Slicing a valley into transverse oscillators

A particle in two dimensions has H = −∇² + V with V = 2x² + 36(y − x²/4)² (ħ²/2m = 1). E₀ is its lowest energy. Bound E₀ from below by solving for y at fixed x, and from above by a trial state.

Bounds are rounded outwards (lower ones down, upper ones up). Gaps and percentages come from the rounded numbers as printed.

At fixed x the y oscillator has energy at least 6. So E₀ is at least the lowest level of a particle on the line, for which now V = 2x² + 6. Its ground state is even, so work on x > 0. For real W(x), integrating ‖ψ′ + Wψ‖² by parts gives H = A†A + U, with A = d/dx + W and U = V + W′ − W² (W(0) = 0 leaves no boundary term). As A†A ≥ 0, E₀ ≥ inf U, and a number lies under U if the difference can be written with no negative term.

With W = ax, U = (2 − a²)x² + a + 6, and inf U is largest near a = 1.41. For W = 7x/5,
  W′ = 7/5 and W² = 49x²/25
  U = x²/25 + 37/5
  U − 37/5 = x²/25 ≥ 0
so E₀ ≥ 37/5 = 7.4.

Upper bound, in the plane. Under ψ², let x and y − κx²/4 be independent Gaussians with variances α and β, and means 0. The Gaussian has ⟨H⟩ = 1/(4α) + 1/(4β) + ακ²/(16β) + 2α + 36β + 27α²(1 − κ)²/4, and α = 3/10, β = 7/80 and κ = 3/4 give E₀ ≤ 5/6 + 20/7 + 27/224 + 3/5 + 63/20 + 243/6400 < 7.599.

So 7.400 ≤ E₀ ≤ 7.599, a gap of 2.6% of the zero-point energy. Numerically (uncertified) E₀ ≈ 7.5746. On the same scale the lower bound misses it by 2.3%, and the upper by 0.32%. The problem on the line has its level near 7.4142, so slicing causes 92% of the best lower bound's miss.